Landau levels with both Rashba and Dresselhaus coupling

An electron in the continuum plane has H = ½π² + 0.4(σ_xπ_y − σ_yπ_x) + 0.8(σ_xπ_x − σ_yπ_y), with π = p + ½(−y, x) for a field B = 1, Pauli matrices σ and ħ = m = e = 1. With n the Landau index, the parity (−1)ⁿσ_z is conserved. Enclose E, the third Landau level of parity −1.

Bounds, including intermediate ones, are rounded outwards (lower ones down, upper ones up). Relative gaps and percentages come from the printed numbers.

The state (n, σ_z) has energy (n + ½). The Rashba term joins (n, ↑) to (n + 1, ↓), with the squared element 2·1·0.4²(n + 1) = 0.32(n + 1). The Dresselhaus term joins (n, ↓) to (n + 1, ↑), with 1.28(n + 1). The sector is a chain with energies aᵢ and bonds bᵢ from i to i + 1:
i | n, spin | aᵢ | bᵢ²
0 | 0, ↓ | 0.5 | 1.28
1 | 1, ↑ | 1.5 | 0.64
2 | 2, ↓ | 2.5 | 3.84
3 | 3, ↑ | 3.5 | 1.28
4 | 4, ↓ | 4.5 | 6.4
5 | 5, ↑ | 5.5 | 1.92
6 | 6, ↓ | 6.5 | 8.96
7 | 7, ↑ | 7.5 | 2.56
8 | 8, ↓ | 8.5 | 11.52
9 | 9, ↑ | 9.5 | 3.2
10 | 10, ↓ | 10.5 | 14.08
11 | 11, ↑ | 11.5 | 3.84
12 | 12, ↓ | 12.5 | 16.64
13 | 13, ↑ | 13.5 | 4.48

Cutting the chain gives upper bounds. For lower bounds, Cauchy–Schwarz trades each bond b of the tail for shifts −w and −b²/w of its two sites. If the tail then stays above ε, there are at most as many levels below ε as negative pivots dᵢ = aᵢ − ε − bᵢ²/dᵢ₊₁.

Keep 6 sites, with w alternating between 0.73 and 1.9 from b₅ on. Site 6 becomes 6.5 − 1.9 − 1.92/0.73 ≥ 1.96, and site 7 becomes 7.5 − 0.73 − 8.96/1.9 ≥ 2.05. Every two sites these rise by 1.1 and 0.65. At ε = 1.96:
  d₅ = 3.54 − 0.73 ≈ 2.81
  d₄ = 2.54 − 6.4/2.81 ≈ 0.26242
  d₃ = 1.54 − 1.28/0.26242 ≈ −3.3377
  d₂ = 0.54 + 3.84/3.3377 ≈ 1.6905
  d₁ = −0.46 − 0.64/1.6905 ≈ −0.8386
  d₀ = −1.46 + 1.28/0.8386 ≈ 0.066
With two negative pivots, E ≥ 1.96. The plain cut at ε = 2.12 has
  d₅ = 3.38
  d₄ = 2.38 − 6.4/3.38 ≈ 0.487
  d₃ = 1.38 − 1.28/0.487 ≈ −1.25
  d₂ = 0.38 + 3.84/1.25 ≈ 3.45
  d₁ = −0.62 − 0.64/3.45 ≈ −0.8055
  d₀ = −1.62 + 1.28/0.8055 ≈ −0.031
With three negative pivots, E ≤ 2.12.

Keep 12 sites, with w alternating between 0.43 and 1.5 from b₁₁ on. Site 12 becomes 12.5 − 1.5 − 3.84/0.43 ≥ 2.0697674, and site 13 becomes 13.5 − 0.43 − 16.64/1.5 ≥ 1.9766666. Every two sites these rise by 0.51 and 0.29. At ε = 1.9755182:
  d₁₁ = 9.5244818 − 0.43 ≈ 9.0944818
  d₁₀ = 8.5244818 − 14.08/9.0944818 ≈ 6.976290236
  d₉ = 7.5244818 − 3.2/6.976290236 ≈ 7.0657852877
  d₈ = 6.5244818 − 11.52/7.0657852877 ≈ 4.8940897727
  d₇ = 5.5244818 − 2.56/4.8940897727 ≈ 5.0014018977
  d₆ = 4.5244818 − 8.96/5.0014018977 ≈ 2.7329840993
  d₅ = 3.5244818 − 1.92/2.7329840993 ≈ 2.8219530145
  d₄ = 2.5244818 − 6.4/2.8219530145 ≈ 0.2565489297
  d₃ = 1.5244818 − 1.28/0.2565489297 ≈ −3.46481986
  d₂ = 0.5244818 + 3.84/3.46481986 ≈ 1.63276453
  d₁ = −0.4755182 − 0.64/1.63276453 ≈ −0.86749144
  d₀ = −1.4755182 + 1.28/0.86749144 ≈ 0.00000068
With two negative pivots, E ≥ 1.9755182. The plain cut at ε = 1.9755208 has
  d₁₁ = 9.5244792
  d₁₀ = 8.5244792 − 14.08/9.5244792 ≈ 7.04618315
  d₉ = 7.5244792 − 3.2/7.04618315 ≈ 7.070332617
  d₈ = 6.5244792 − 11.52/7.070332617 ≈ 4.8951357696
  d₇ = 5.5244792 − 2.56/4.8951357696 ≈ 5.0015110699
  d₆ = 4.5244792 − 8.96/5.0015110699 ≈ 2.7330206038
  d₅ = 3.5244792 − 1.92/2.7330206038 ≈ 2.8219597981
  d₄ = 2.5244792 − 6.4/2.8219597981 ≈ 0.2565517815
  d₃ = 1.5244792 − 1.28/0.2565517815 ≈ −3.464766996
  d₂ = 0.5244792 + 3.84/3.464766996 ≈ 1.632778836
  d₁ = −0.4755208 − 0.64/1.632778836 ≈ −0.867490604
  d₀ = −1.4755208 + 1.28/0.867490604 ≈ −0.00000050
With three negative pivots, E ≤ 1.9755208.

In exact arithmetic, with gaps relative to the cyclotron energy 1:
sites | first w | lower | upper | relative gap | seconds
3 | 2.3 | 0.8 | 3.1 | 2.3 | 0.03
4 | 1.3 | 1.2 | 2.4 | 1.2 | 0.03
5 | 2.4 | 1.91 | 2.32 | 0.41 | 0.04
6 | 0.73 | 1.96 | 2.12 | 0.16 | 0.03
8 | 0.55 | 1.974 | 1.986 | 0.012 | 0.04
10 | 0.48 | 1.97550 | 1.97575 | 2.5e-4 | 0.04
12 | 0.43 | 1.9755182 | 1.9755208 | 2.6e-6 | 0.04
15 | 1.5 | 1.9755183081 | 1.9755183100 | 1.9e-9 | 0.03

The eigenstate's weights on sites 0 to 11 are about 0.1168, 0.1987, 0.0477, 0.0153, 0.2968, 0.2385, 0.0613, 0.0220, 0.0023, 5.4e-4, 3.6e-5 and 6.1e-6 (uncertified). They give ⟨σ_z⟩ ≈ −0.050. Second-order perturbation theory from site 2 gives 2.5 + 0.64/1 − 3.84/1 ≈ −0.700, which is below the best lower bound by 268% of 1.

The first three levels of each parity:
parity | level | lower | upper
+1 | 1 | −0.13970 | −0.13969
+1 | 2 | 0.69524 | 0.69525
+1 | 3 | 1.47134 | 1.47135
−1 | 1 | −0.35686 | −0.35685
−1 | 2 | 0.70229 | 0.70230
−1 | 3 | 1.97551 | 1.97552
The ground level has parity −1, and the first gap lies between 0.21715 and 0.21717.